The Neumann gap of a polyomino of 20 squares

· · · · A B · · ·
· · · C D · · · ·
· · · E F G H I J
K L M N · · O · ·
· P · Q · R S · ·
· · · · · T · · ·

With ∂ψ/∂n = 0 on the boundary of these 20 unit squares, the continuum −∇² has λ₁ = 0. Bound λ₂. Refine the bounds with high-order elements.

Bounds are rounded outwards (lower ones down, upper ones up). Widths come from the printed bounds.

Let m be the mean of ψ on a square. Over adjacent pairs, Σ(m − m′)² ≤ ∫|∇ψ|², and the variance within the squares is at most ∫|∇ψ|²/π². Adding the variances between and within them gives 1/λ₂ ≤ 1/a + 1/π², where a is the gap of the squares' graph Laplacian.

Dropping CE leaves a tree. Join every pair of squares by its path. By Cauchy–Schwarz, 20/a is at most the largest total length of the paths through one link.

link | smaller side | sizes | each side's summed distances to it | total length
FG | GHIJORST | 8, 12 | 20, 31 | 8×12 + 12×20 + 8×31 = 584
GH | HIJORST | 7, 13 | 13, 43 | 7×13 + 13×13 + 7×43 = 561
EF | EKLMNPQ | 7, 13 | 16, 36 | 7×13 + 13×16 + 7×36 = 551
EN | KLMNPQ | 6, 14 | 10, 49 | 6×14 + 14×10 + 6×49 = 518
MN | KLMP | 4, 16 | 5, 64 | 4×16 + 16×5 + 4×64 = 400
HO | ORST | 4, 16 | 6, 59 | 4×16 + 16×6 + 4×59 = 396
DF | ABCD | 4, 16 | 4, 51 | 4×16 + 16×4 + 4×51 = 332
OS | RST | 3, 17 | 3, 75 | 3×17 + 17×3 + 3×75 = 327
LM | KLP | 3, 17 | 2, 80 | 3×17 + 17×2 + 3×80 = 325
RS | RT | 2, 18 | 1, 92 | 2×18 + 18×1 + 2×92 = 238
AD | AB | 2, 18 | 1, 68 | 2×18 + 18×1 + 2×68 = 190
HI | IJ | 2, 18 | 1, 66 | 2×18 + 18×1 + 2×66 = 186
RT | T | 1, 19 | 0, 110 | 19 + 110 = 129
KL | K | 1, 19 | 0, 98 | 19 + 98 = 117
LP | P | 1, 19 | 0, 98 | 19 + 98 = 117
AB | B | 1, 19 | 0, 86 | 19 + 86 = 105
IJ | J | 1, 19 | 0, 84 | 19 + 84 = 103
NQ | Q | 1, 19 | 0, 72 | 19 + 72 = 91
CD | C | 1, 19 | 0, 70 | 19 + 70 = 89

So a ≥ 5/146 and λ₂ ≥ 0.0341. The full Laplacian has the diagonal (2, 1, 2, 3, 3, 3, 2, 3, 2, 1, 1, 3, 2, 3, 2, 1, 1, 2, 2, 1). With 0.0544 taken off it, the pivots are 1.95, 0.432, 1.95, 1.31, 2.23, 1.31, 1.18, 2.10, 1.47, 0.265, 0.946, 1.89, 1.42, 1.13, 0.765, 0.069, −2.39, 1.95, 0.613, 0.00064. Only Q's is negative, so a > 0.0544 and λ₂ ≥ 0.0541. From above, try a bilinear ψ with these corner values:

  ·   ·   ·   ·  −5  −5  −5   ·   ·   ·
  ·   ·   ·  −5  −4  −4  −5   ·   ·   ·
  ·   ·   ·  −6  −5   0   8  13  15  16
−20 −19 −16 −11  −7   1  11  14  15  16
−20 −19 −17 −13 −12  20  18  17   ·   ·
  · −18 −19 −13 −13  20  20  19   ·   ·
  ·   ·   ·   ·   ·  21  21   ·   ·   ·

Summed from A to T, ∫|∇ψ|² = (6 + 4 + 12 + 76 + 120 + 264 + 514 + 124 + 16 + 6 + 6 + 40 + 136 + 120 + 172 + 12 + 4 + 16 + 30 + 6)/6 = 842/3, ∫ψ² = (732 + 814 + 906 + 412 + 1950 + 402 + 1156 + 4822 + 7318 + 8652 + 13692 + 11362 + 7378 + 4218 + 8182 + 11994 + 5854 + 13696 + 12336 + 15132)/36 = 32752/9 and ∫ψ = −1. Without its mean, ψ gives λ₂ ≤ 0.0772. On triangles of diameter h, Crouzeix–Raviart elements with Liu's correction, and conforming linear ones, give these lower and upper bounds:

h | edges | lower | upper | width/upper | time
1 | 140 | 0.0603 | 0.0778 | 22% | 10 ms
1/2 | 520 | 0.0648 | 0.0720 | 10% | 20 ms
1/4 | 2000 | 0.0668 | 0.0697 | 4.2% | 50 ms
1/8 | 7840 | 0.0676 | 0.0688 | 1.7% | 0.3 s (also bounding λ₃ to λ₆)

The finest mesh also proves λ₃ ≥ ρ = 0.174. For a normalized trial state u of energy Λ < ρ and a field σ with div σ = −Λu and σ·n = 0 on the walls, let η² = ∫|σ − ∇u|². Lehmann–Goerisch gives 1/λ₂ ≤ 1/Λ + ρη²/(Λ²(ρ − Λ)).

degree | triangles | η² | lower | upper Λ | width/upper | time
2 | 80 | 0.00226 | 0.0662 | 0.0698 | 5.2% | 20 ms
3 | 368, graded | 2.8×10⁻⁵ | 0.068191 | 0.068238 | 0.069% | 50 ms
4 | 656, graded | 7.7×10⁻⁷ | 0.0682168 | 0.06821811 | 0.0019% | 0.1 s